Pairing of 11 active spin-½ fermions in an evenly spaced ladder of 4-fold levels: quasi-spin bounds

The model keeps five levels at ε = 0, 1, 2, 3, 4 (in model units), with room for 2, 2, 2, 2, 2 time-reversed pairs. Of the 11 spin-½ fermions, one in level 5 stays unpaired (seniority 1), and its fixed energy 4 is left out. With p_j pairs in level j, and S₊ = Σ S_j₊ creating a pair in any state,
H = 2 p₂ + 4 p₃ + 6 p₄ + 8 p₅ − G S₊S₋, G = 0.2.
Bound the lowest energy E in this sector.

Bounds are rounded outwards (lower ones down, upper ones up), and the terms that go into them to the safe side. Gaps come from the printed numbers, unless stated otherwise.

Blocking leaves Ω = 2, 2, 2, 2, 1 places for 5 pairs. The levels are quasi-spins 1, 1, 1, 1, 1/2, with S_j₊S_j₋ = p_j(Ω_j − p_j + 1). The Fermi sea p = (2, 2, 1, 0, 0) gives E ≤ 8 − 0.2·(2·1 + 2·1 + 1·2) = 6.8. The total quasi-spin is ≤ 9/2, so its Casimir gives S₊S₋ ≤ 5·5 = 25 and E ≥ 8 − 0.2·25 = 3. The state φ that attains 25 fills each level to 5/9, and has energy (5/9)·32 − 5 ≤ 12.778.

Schur complement. The state φ draws 5 of 9 places without replacement, so its energy variance is (5·4/8)·[176/9 − (32/9)²] ≤ 17.284. Orthogonal to φ the quasi-spin is ≤ 7/2, so S₊S₋ ≤ 4·4 and H ≥ 8 − 0.2·16 = 4.8. With φ's energy rounded down, the lower root of (12.7777 − E)(4.8 − E) = 17.284 gives E ≥ 3.027.

Cauchy–Schwarz. Here the hole ordering S₊S₋ = S₋S₊ + 1 does better. With weights w = 0.074, 0.116, 0.279, 0.311, 0.22 of sum 1, S₋S₊ ≤ Σ S_j₋S_j₊/w_j, so H ≥ Σ f_j(p_j) − 0.2 with convex f_j:
f₁ = −(0.2/0.074)(p + 1)(2 − p), increments 0, 5.405
f₂ = 2 p − (0.2/0.116)(p + 1)(2 − p), increments 2.000, 5.448
f₃ = 4 p − (0.2/0.279)(p + 1)(2 − p), increments 4.000, 5.434
f₄ = 6 p − (0.2/0.311)(p + 1)(2 − p), increments 6.000, 7.286
f₅ = 8 p − (0.2/0.22)(p + 1)(1 − p), increments 8.909
The 5 smallest increments end at 5.434 (next: 5.448) and give p = (2, 1, 2, 0, 0), so E ≥ 0 − 1.4483 + 8 − 1.2862 − 0.9091 − 0.2 ≥ 4.156.

Two-level pieces. Write H as a sum of four pieces, each with one step of the spectrum and a share of G, so that E is at least the sum of their minima. With q pairs above level k, a piece is tridiagonal in q, for two quasi-spins that Perron–Frobenius makes maximal.
k | piece | quasi-spins | q | lowest ≥
1 | 2 q − 0.002 S₊S₋ | 1, 7/2 | 3 to 5 | 5.9659
2 | 2 q − 0.102 S₊S₋ | 2, 5/2 | 1 to 5 | 0.8666
3 | 2 q − 0.094 S₊S₋ | 3, 3/2 | 0 to 3 | −1.1080
4 | 2 q − 0.002 S₊S₋ | 4, 1/2 | 0 to 1 | −0.0401
Piece 1 has diagonal (5.966, 7.964, 9.97) and off-diagonal −0.002·(√32, √30). Shifted by −5.9659, its pivots are 0.000100, 0.718, 4.0 > 0.
Piece 3 has diagonal (−0.94, 0.59, 2.496, 4.778) and off-diagonal −0.094·(√30, √48, 6). Shifted by 1.1080, its pivots are 0.168, 0.120, 0.0738, 1.6 > 0.
Piece 4 has diagonal (−0.04, 1.958) and off-diagonal −0.002·(√20). Shifted by 0.0401, its pivots are 0.000100, 1.2 > 0.
Summing all four, E ≥ 5.684.

Barta. No off-diagonal element of H is positive, so E is at least the least local energy Hψ/ψ of any ψ > 0. With the amplitude Π x_j^p_j on each placement of the 5 pairs, Hψ/ψ = Σ 2ε_j p_j − G[5 + (Σ p_j/x_j)(Σ (Ω_j − p_j) x_j)]. For x = 1, 0.93, 0.39, 0.14, 0.13, the five lowest of the 35 fillings p and the highest are
(2, 2, 1, 0, 0): 8 − 0.2·(5 + 6.7147·0.8) ≥ 5.925
(2, 0, 1, 2, 0): 16 − 0.2·(5 + 18.8499·2.38) ≥ 6.027
(0, 0, 2, 2, 1): 28 − 0.2·(5 + 27.1063·3.86) ≥ 6.073
(2, 0, 0, 2, 1): 20 − 0.2·(5 + 23.9781·2.64) ≥ 6.339
(1, 0, 1, 2, 1): 24 − 0.2·(5 + 25.5422·3.25) ≥ 6.397
(0, 2, 2, 0, 1): 20 − 0.2·(5 + 14.9711·2.28) ≥ 12.173
So E ≥ 5.925.

The projected BCS state (S₁₊ + 0.58 S₂₊ + 0.16 S₃₊ + 0.047 S₄₊ + 0.027 S₅₊)⁵|blocked⟩/5! has a squared norm of about 0.00722, the t⁵ coefficient of (1 + t)² (1 + 0.3364 t)² (1 + 0.0256 t)² (1 + 0.002209 t)² (1 + 0.000729 t). It has ⟨p⟩ ≈ 1.97, 1.91, 1.00, 0.100, 0.0167 and, from unrounded values, Σ 2ε_j⟨p_j⟩ ≤ 8.56318 and ⟨S₊S₋⟩ ≥ 10.81177, so E ≤ 8.56318 − 0.2·10.81177 ≤ 6.4009. Barta's least and greatest local energies Hψ/ψ for a converged ψ > 0 (35 components, 10 ms) give 6.3749 ≤ E ≤ 6.3750, with ⟨p⟩ ≈ 1.97, 1.91, 1.01, 0.0911, 0.0163. That upper bound is a gain of 0.425 on the sea, of which this projected state misses 6.1%.

The column G = 0.2 gives the gap from each lower bound above to 6.3750, as a share of that gain. The other two use their own gains, and retuned, unrounded bounds.
method | G = 0.05 | G = 0.2 | G = 0.8 | time
Casimir | 4419% | 794% | 96% | <1 ms
Schur | 9814% | 788% | 43% | <1 ms
Cauchy–Schwarz | 2447% | 522% | 136% | 80 ms
two-level pieces | 802% | 163% | 16% | 70 ms
Barta | 300% | 106% | 9.8% | 60 ms